He₄⁷⁺ as a kite: a lower bound from the local energy of a combination of Slater functions

An electron moves around these fixed nuclei, with positions (x, y, z) in bohr:
  1: charge 2 at (2.1, 0, 0)
  2: charge 2 at (−1.5, 0, 0)
  3: charge 2 at (−0.3, 1.2, 0)
  4: charge 2 at (−0.3, −1.2, 0)
E is the ground-state energy. In atomic units, without the constant repulsion between the nuclei, H = −∇²/2 + V, where V is the sum over the nuclei of −(charge)/(distance from the nucleus). Write Δ for ∇².
A variational calculation with many Gaussians gives E ≈ −5.269 (computed). The task is to prove a lower bound without a basis set.

Terms that are alike share a coefficient, and are written as sums:
  Σ is over all the nuclei
  Σ_A is over nucleus 1
  Σ_B is over nucleus 2
  Σ_C is over nuclei 3 and 4
  Σ_K is over the pairs (2, 3) and (2, 4), 1.7 apart
  Σ_L is over the pair (3, 4), 2.4 apart
  Σ_M is over the pairs (1, 3) and (1, 4), 2.7 apart
  Σ_N is over the pair (1, 2), 3.6 apart
  Σ_T is over the triple (2, 3, 4)
Inside a sum, a, b and d are the electron's distances from the first, second and third nucleus. So |∇a| = 1 and Δa = 2/a, and c = ∇a·∇b is the cosine of the angle between the directions to the two nuclei. Also r² = x² + y² + z².

For a positive function P, which may have cusps but no kink across a surface, the local energy of φ = P is
  W = Hφ/φ = V − ΔP/(2P).
For any state ψ, integration by parts gives ⟨ψ|H − W|ψ⟩ = ∫|∇ψ − ψ∇φ/φ|²/2 ≥ 0, so E ≥ inf W (Barta's inequality). If P is a linear combination of fixed functions, W ≥ a given bound is one linear constraint on the coefficients for each point, so the best bound comes from linear programs, and needs no integrals. Only a few constraints are active. Adding a multiple of f to P changes W at the rate ((V − W)f − Δf/2)/P. The sum of these rates, weighted by the active constraints' Lagrange multipliers, is the rate at which the best bound starts to change, so it gives the coefficient's sign. The exception is an f that outgrows P far away, as a negative coefficient would then make P negative. Limits are for ε → 0⁺. Where W diverges, the constraint is that its leading coefficient is not negative, and the rates are those of that coefficient. The rates use the printed coefficients. Multipliers and optimized values are only computed. The multipliers add up to 1, apart from those where W diverges, and negligible ones are left out. “Proved” means that P > 0 and W ≥ the bound were verified for all configurations by interval arithmetic on boxes, with 1/r as a coordinate far away, and with each pole bounded through its coefficient. Proved bounds are rounded down, and the gaps and their percentages come from the bounds and E as printed.

Far away, W tends to −k²/2 if P falls off as exp(−kr), so the bound can only approach E if k ≤ √(−2E) ≈ 3.25. Start with equal orbitals on all the nuclei, P = Σ(exp(−2.8a)). At a nucleus, W has a pole with coefficient 2.8/P minus the charge. For one nucleus of each kind:
  nucleus 1: P ≈ 1.001, coefficient 0.797
  nucleus 2: P ≈ 1.017, coefficient 0.753
  nucleus 3: P ≈ 1.010, coefficient 0.772
No pole is negative, and E ≥ −7.5 is proved, which leaves a gap of 2.2 to the computed E. W is lowest at (−0.4, 0, 0), 1.1 from nucleus 2, which is constraint (1).

Each new term comes from a scan of simple ones, with exponents and constants sized from the variational calculation. Every candidate in turn is added, with all the coefficients roughly optimized, and is set aside if that fails or makes them very large. One of the rest is picked by how close its bound comes to the computed E, with a penalty for a long formula. The other candidates shown are sampled afterwards, favouring those that gain, but leaving out any that beat it or nearly tie. Pairs of the candidates shown are tried too, though some may be skipped. A pair is kept only if it looks clearly better than those tried that include the term picked and have no tiny coefficient. The search also tries dropping a term that it added earlier. These tries are reported only when they are adopted.

Round 1. About 130 candidates are tried for a term βf, including these:
  f = Σ_M((b − a) exp(−2.8b)), Δf = Σ_M((−2/a + 2/b − 11.2 + 5.6a/b − 7.84a + 7.84b + 5.6c) exp(−2.8b)).
  f = Σ_T((a + b + d) exp(−0.94a − 0.94b − 0.94d)).
  f = x exp(−4√(2 + r²)), Δf = (16r²x/(2 + r²) + 4r²x/((2 + r²)√(2 + r²)) − 20x/√(2 + r²)) exp(−4√(2 + r²)).
  f = Σ_M(b² exp(−2.8a)), Δf = Σ_M((6 − 5.6b²/a + 7.84b² − 11.2bc) exp(−2.8a)). It outgrows P far away, so β ≥ 0.
With all the coefficients optimized again:
  f | rate at (1) | best β | bound
  Σ_M((b − a) exp(−2.8b)) | 1.3 | 0.25 | −7.10
  Σ_T((a + b + d) exp(−0.94a − 0.94b − 0.94d)) | 3.5 | 3.1 | −6.01
  x exp(−4√(2 + r²)) | −0.074 | −1.4 | −7.36
  Σ_M(b² exp(−2.8a)) | −0.068 | no gain (meaning under about 1% of what is left to gain)
Keep Σ_T((a + b + d) exp(−0.94a − 0.94b − 0.94d)), so that P = Σ(exp(−2.8a)) + β Σ_T((a + b + d) exp(−0.94a − 0.94b − 0.94d)).
With β = 3, E ≥ −6.02 is proved, which leaves a gap of 0.75.
At the optimum, the active constraints are:
  (1) (1.13, 0, 0), 0.97 from nucleus 1: multiplier 0.88
  (2) (−1.26, 0, 0), 0.24 from nucleus 2: multiplier 0.12

Round 2. About 130 candidates are tried for a term γf, including these:
  f = Σ_N(exp(−2.8b)/(1 + a)), Δf = Σ_N((−5.6/(b(1 + a)) + 7.84/(1 + a) − 2/(a(1 + a)²) + 5.6c/(1 + a)² + 2/(1 + a)³) exp(−2.8b)).
  f = Σ_M(exp(−2.24a − 0.56b)), Δf = Σ_M((−4.48/a − 1.12/b + 0.3136(17 + 8c)) exp(−2.24a − 0.56b)).
  f = Σ_N(exp(−2a − 2b)), Δf = Σ_N((−4/a − 4/b + 8 + 8c) exp(−2a − 2b)).
  f = Σ_B(a² exp(−4a)), Δf = Σ_B((6 − 24a + 16a²) exp(−4a)).
  f = Σ_N((a + b) exp(−1.4a − 1.4b)), Δf = Σ_N((2/a − 2.8(a + b)/a + 2/b − 2.8(a + b)/b − 5.6(1 + c) + 3.92(1 + c)(a + b)) exp(−1.4a − 1.4b)). It outgrows P far away, so γ ≥ 0.
With all the coefficients optimized again:
  f | rates at (1), (2) | weighted sum | best γ | bound
  Σ_N(exp(−2.8b)/(1 + a)) | −0.00030, 0.34 | 0.041 | 2.2 | −5.97
  Σ_M(exp(−2.24a − 0.56b)) | 1.2, −0.0037 | 1.1 | 0.22 | −5.87
  Σ_N(exp(−2a − 2b)) | 0.023, 0.0026 | 0.021 | 61 | −5.74
  Σ_B(a² exp(−4a)) | −0.0042, −0.35 | −0.046 | −2.1 | −5.98
  Σ_N((a + b) exp(−1.4a − 1.4b)) | 0.49, −0.013 | 0.43 | 2.9 | −5.81
Keep Σ_N(exp(−2a − 2b)), so that P = Σ(exp(−2.8a)) + β Σ_T((a + b + d) exp(−0.94a − 0.94b − 0.94d)) + γ Σ_N(exp(−2a − 2b)).
With γ = 60 and β = 2.5, E ≥ −5.75 is proved, which leaves a gap of 0.48.
At the optimum, the active constraints are:
  (1) (−0.59, 0.84, 0), 0.46 from nucleus 3: multiplier 0.67
  (2) (−1.23, 0.23, 0), 0.35 from nucleus 2: multiplier 0.33

Round 3. About 130 candidates are tried for a term δf, including these:
  f = Σ_K(ab exp(−1.4a − 1.4b)), Δf = Σ_K((2a/b + 2b/a − 2.8a(2 + c) − 2.8b(2 + c) + 2c + 3.92ab(1 + c)) exp(−1.4a − 1.4b)). It outgrows P far away, so δ ≥ 0.
  f = r² exp(−2.8√(0.5 + r²)), Δf = (6 + 7.84r⁴/(0.5 + r²) + 2.8r⁴/((0.5 + r²)√(0.5 + r²)) − 19.6r²/√(0.5 + r²)) exp(−2.8√(0.5 + r²)). It outgrows P far away, so δ ≥ 0.
  f = Σ_K(exp(−1.4a − 1.4b)), Δf = Σ_K((−2.8/a − 2.8/b + 3.92(1 + c)) exp(−1.4a − 1.4b)).
  f = x exp(−4√(0.5 + r²)), Δf = (16r²x/(0.5 + r²) + 4r²x/((0.5 + r²)√(0.5 + r²)) − 20x/√(0.5 + r²)) exp(−4√(0.5 + r²)).
With all the coefficients optimized again:
  f | rates at (1), (2) | weighted sum | best δ | bound
  Σ_K(ab exp(−1.4a − 1.4b)) | −0.17, −0.42 | −0.25 | no gain
  r² exp(−2.8√(0.5 + r²)) | −0.015, −0.070 | −0.033 | no gain
  Σ_K(exp(−1.4a − 1.4b)) | 0.30, 0.17 | 0.26 | 0.32 | −5.71
  x exp(−4√(0.5 + r²)) | 0.0025, 0.017 | 0.0073 | 2.5 | −5.73
Keep Σ_K(exp(−1.4a − 1.4b)), so that P = Σ(exp(−2.8a)) + β Σ_T((a + b + d) exp(−0.94a − 0.94b − 0.94d)) + γ Σ_N(exp(−2a − 2b)) + δ Σ_K(exp(−1.4a − 1.4b)).
With δ = 0.3, γ = 100 and β = 2.7, E ≥ −5.72 is proved, which leaves a gap of 0.45.
At the optimum, the active constraints are:
  (1) (1.43, 1.37, 0), 1.5 from nucleus 1: multiplier 0.81
  (2) (−1.36, 0.26, 0), 0.30 from nucleus 2: multiplier 0.15
  (3) (−0.4, 0.8, 0), 0.41 from nucleus 3: multiplier 0.04

Round 4. So far k = 2.8. Try other values in P = Σ(exp(−ka)) + β Σ_T((a + b + d) exp(−ka/3 − kb/3 − kd/3)) + γ Σ_N(exp(−2a − 2b)) + δ Σ_K(exp(−0.5ka − 0.5kb)), with k/3 rounded up to two digits, optimizing the coefficients for each:
  k = 2.3: −5.75
  k = 2.5: −5.66
  k = 2.8: −5.71
  k = 3: −5.98
  k = 3.2: −6.43
Keep k = 2.5, so that P = Σ(exp(−2.5a)) + β Σ_T((a + b + d) exp(−0.84a − 0.84b − 0.84d)) + γ Σ_N(exp(−2a − 2b)) + δ Σ_K(exp(−1.25a − 1.25b)).
With δ = 1.3, γ = 50 and β = 0.7, E ≥ −5.67 is proved, which leaves a gap of 0.40.
At the optimum, the active constraints are:
  (1) (−0.17, 0.67, 0), 0.55 from nucleus 3: multiplier 0.93
  (2) (−1.4, 0, 0.09), 0.13 from nucleus 2: multiplier 0.07

Round 5. About 130 candidates are tried for a term ηf, including these:
  f = z² exp(−4√(2 + r²)), Δf = (2 + 16r²z²/(2 + r²) + 4r²z²/((2 + r²)√(2 + r²)) − 28z²/√(2 + r²)) exp(−4√(2 + r²)).
  f = Σ_L(exp(−2a − 2b)), Δf = Σ_L((−4/a − 4/b + 8 + 8c) exp(−2a − 2b)).
  f = Σ_B(a³ exp(−2.5a)), Δf = Σ_B((12a − 20a² + 6.25a³) exp(−2.5a)). It outgrows P far away, so η ≥ 0.
  f = Σ_L(exp(−1.25a − 1.25b)), Δf = Σ_L((−2.5/a − 2.5/b + 3.125(1 + c)) exp(−1.25a − 1.25b)).
  f = z² exp(−4√(0.5 + r²)), Δf = (2 + 16r²z²/(0.5 + r²) + 4r²z²/((0.5 + r²)√(0.5 + r²)) − 28z²/√(0.5 + r²)) exp(−4√(0.5 + r²)).
With all the coefficients optimized again:
  f | rates at (1), (2) | weighted sum | best η | bound
  z² exp(−4√(2 + r²)) | −0.0034, −0.00031 | −0.0032 | −12 | −5.62
  Σ_L(exp(−2a − 2b)) | 0.048, −0.016 | 0.044 | 5.1 | −5.53
  Σ_B(a³ exp(−2.5a)) | −0.056, −0.39 | −0.079 | no gain
  Σ_L(exp(−1.25a − 1.25b)) | 0.15, −0.17 | 0.13 | 1.5 | −5.52
  z² exp(−4√(0.5 + r²)) | −0.036, −0.0017 | −0.034 | −1.1 | −5.63
Keep Σ_L(exp(−1.25a − 1.25b)), so that P = Σ(exp(−2.5a)) + β Σ_T((a + b + d) exp(−0.84a − 0.84b − 0.84d)) + γ Σ_N(exp(−2a − 2b)) + δ Σ_K(exp(−1.25a − 1.25b)) + η Σ_L(exp(−1.25a − 1.25b)).
With η = 1.5, δ = 1.6, γ = 100 and β = 0, E ≥ −5.52 is proved, which leaves a gap of 0.25.
At the optimum, the active constraints are:
  (1) (−1.31, 0, 0.46), 0.50 from nucleus 2: multiplier 0.68
  (2) (0.17, 0.81, 0), 0.61 from nucleus 3: multiplier 0.32

Round 6. The term Σ_T((a + b + d) exp(−0.84a − 0.84b − 0.84d)) now adds little, as the others alone can reach −5.517.
Drop it, so that P = Σ(exp(−2.5a)) + γ Σ_N(exp(−2a − 2b)) + δ Σ_K(exp(−1.25a − 1.25b)) + η Σ_L(exp(−1.25a − 1.25b)).
With η = 1.5, δ = 1.6 and γ = 100, E ≥ −5.52 is proved, which leaves a gap of 0.25.
At the optimum, the active constraints are:
  (1) (−1.31, 0, 0.46), 0.50 from nucleus 2: multiplier 0.68
  (2) (0.17, 0.81, 0), 0.61 from nucleus 3: multiplier 0.32

Round 7. About 130 candidates are tried for a term βf, including these:
  f = Σ_K(exp(−2a − 0.5b)), Δf = Σ_K((−4/a − 1/b + 4.25 + 2c) exp(−2a − 0.5b)).
  f = Σ_A(exp(−2.5a)/(2 + a)), Δf = Σ_A((−5/(a(2 + a)) + 6.25/(2 + a) − 2/(a(2 + a)²) + 5/(2 + a)² + 2/(2 + a)³) exp(−2.5a)).
  f = Σ_N(b exp(−2.5a)), Δf = Σ_N((2/b − 5b/a + 6.25b − 5c) exp(−2.5a)). It outgrows P far away, so β ≥ 0.
  f = Σ_A(a² exp(−4a)), Δf = Σ_A((6 − 24a + 16a²) exp(−4a)).
  f = Σ_K(exp(−0.5a − 2b)), Δf = Σ_K((−1/a − 4/b + 4.25 + 2c) exp(−0.5a − 2b)).
  f = Σ_N((a + b) exp(−1.25a − 1.25b)), Δf = Σ_N((2/a − 2.5(a + b)/a + 2/b − 2.5(a + b)/b − 5(1 + c) + 3.125(1 + c)(a + b)) exp(−1.25a − 1.25b)). It outgrows P far away, so β ≥ 0.
  f = Σ_C(a exp(−10a)), Δf = Σ_C((2/a − 40 + 100a) exp(−10a)).
With all the coefficients optimized again:
  f | rates at (1), (2) | weighted sum | best β | bound
  Σ_K(exp(−2a − 0.5b)) | 0.35, −0.11 | 0.20 | 0.65 | −5.437
  Σ_A(exp(−2.5a)/(2 + a)) | −0.00024, −0.010 | −0.0034 | −0.98 | −5.514
  Σ_N(b exp(−2.5a)) | −0.0014, −0.093 | −0.031 | no gain
  Σ_A(a² exp(−4a)) | −0.00013, −0.0091 | −0.0030 | −1.2 | −5.514
  Σ_K(exp(−0.5a − 2b)) | −0.14, 0.034 | −0.084 | −0.50 | −5.481
  Σ_N((a + b) exp(−1.25a − 1.25b)) | 0.0033, −0.0043 | 0.00087 | no gain
  Σ_C(a exp(−10a)) | −0.000017, −0.068 | −0.022 | −0.74 | −5.503
Keep Σ_K(exp(−2a − 0.5b)), so that P = Σ(exp(−2.5a)) + γ Σ_N(exp(−2a − 2b)) + δ Σ_K(exp(−1.25a − 1.25b)) + η Σ_L(exp(−1.25a − 1.25b)) + β Σ_K(exp(−2a − 0.5b)).
With β = 0.65, η = 4, δ = 1.4 and γ = 90, E ≥ −5.443 is proved, which leaves a gap of 0.17.
At the optimum, the active constraints are:
  (1) (1.04, 1.16, 0), 1.3 from nucleus 3: multiplier 0.361
  (2) (−1.25, 0, 0.44), 0.51 from nucleus 2: multiplier 0.29
  (3) (−0.53, 0.99, 0.21), 0.38 from nucleus 3: multiplier 0.24
  (4) (0.1, 1, 0), 0.45 from nucleus 3: multiplier 0.1
  (5) (−1.67, 0, 0), 0.17 from nucleus 2: multiplier 0.009

Round 8. About 130 candidates are tried for a term ζf, including these:
  f = Σ_N((a − b) exp(−2.5a)), Δf = Σ_N((2/a − 2/b − 10 + 5b/a + 6.25a − 6.25b + 5c) exp(−2.5a)).
  f = Σ_C(exp(−2.5a)/(2 + a)), Δf = Σ_C((−5/(a(2 + a)) + 6.25/(2 + a) − 2/(a(2 + a)²) + 5/(2 + a)² + 2/(2 + a)³) exp(−2.5a)).
  f = Σ_N(exp(−2a − 0.5b)), Δf = Σ_N((−4/a − 1/b + 4.25 + 2c) exp(−2a − 0.5b)).
  f = Σ_C(exp(−2.5a)/(1 + a)), Δf = Σ_C((−5/(a(1 + a)) + 6.25/(1 + a) − 2/(a(1 + a)²) + 5/(1 + a)² + 2/(1 + a)³) exp(−2.5a)).
  f = exp(−4√(2 + r²)), Δf = (16r²/(2 + r²) + 4r²/((2 + r²)√(2 + r²)) − 12/√(2 + r²)) exp(−4√(2 + r²)).
  f = Σ_N(ab exp(−1.25a − 1.25b)), Δf = Σ_N((2a/b + 2b/a − 2.5a(2 + c) − 2.5b(2 + c) + 2c + 3.125ab(1 + c)) exp(−1.25a − 1.25b)). It outgrows P far away, so ζ ≥ 0.
With all the coefficients optimized again:
  f | rates at (1), (2), (3), (4), (5) | weighted sum | best ζ | bound
  Σ_N((a − b) exp(−2.5a)) | 0.61, −0.0016, −0.0037, 0.016, −0.0021 | 0.22 | 0.17 | −5.428
  Σ_C(exp(−2.5a)/(2 + a)) | −0.066, −0.046, 0.093, 0.061, −0.046 | −0.0092 | no gain
  Σ_N(exp(−2a − 0.5b)) | 0.085, −0.0019, −0.0078, −0.017, −0.0031 | 0.027 | 0.36 | −5.434
  Σ_C(exp(−2.5a)/(1 + a)) | −0.14, −0.069, 0.058, −0.038, −0.064 | −0.061 | −0.066 | −5.435
  exp(−4√(2 + r²)) | −0.0017, −0.0014, −0.0027, −0.0024, −0.0013 | −0.0019 | −20 | −5.408
  Σ_N(ab exp(−1.25a − 1.25b)) | 0.31, −0.028, −0.056, −0.048, −0.087 | 0.085 | 0.11 | −5.434
Keep exp(−4√(2 + r²)), so that P = Σ(exp(−2.5a)) + γ Σ_N(exp(−2a − 2b)) + δ Σ_K(exp(−1.25a − 1.25b)) + η Σ_L(exp(−1.25a − 1.25b)) + β Σ_K(exp(−2a − 0.5b)) + ζ exp(−4√(2 + r²)).
With ζ = −20, β = 0.7, η = 4.4, δ = 1.34 and γ = 100, E ≥ −5.411 is proved, which leaves a gap of 0.14.

So far, P = Σ(exp(−2.5a)) + 100 Σ_N(exp(−2a − 2b)) + 1.34 Σ_K(exp(−1.25a − 1.25b)) + 4.4 Σ_L(exp(−1.25a − 1.25b)) + 0.7 Σ_K(exp(−2a − 0.5b)) − 20 exp(−4√(2 + r²))
gives E ≥ −5.411. The gap is 2.7% of the binding energy, −E.

The search went further. Those steps are left out, as each gained little or was not proved, but they did lead to a better bound. The best one proved is E ≥ −5.4, which leaves a gap of 0.13, and comes from
  P = Σ(exp(−2.5a)) + 115 Σ_N(exp(−2a − 2b)) + 1.3 Σ_K(exp(−1.25a − 1.25b)) + 4 Σ_L(exp(−1.25a − 1.25b)) + 0.7 Σ_K(exp(−2a − 0.5b)) − 20 exp(−4√(2 + r²)) + 0.009 Σ_L((a² − b²) exp(−4a) + (b² − a²) exp(−4b)).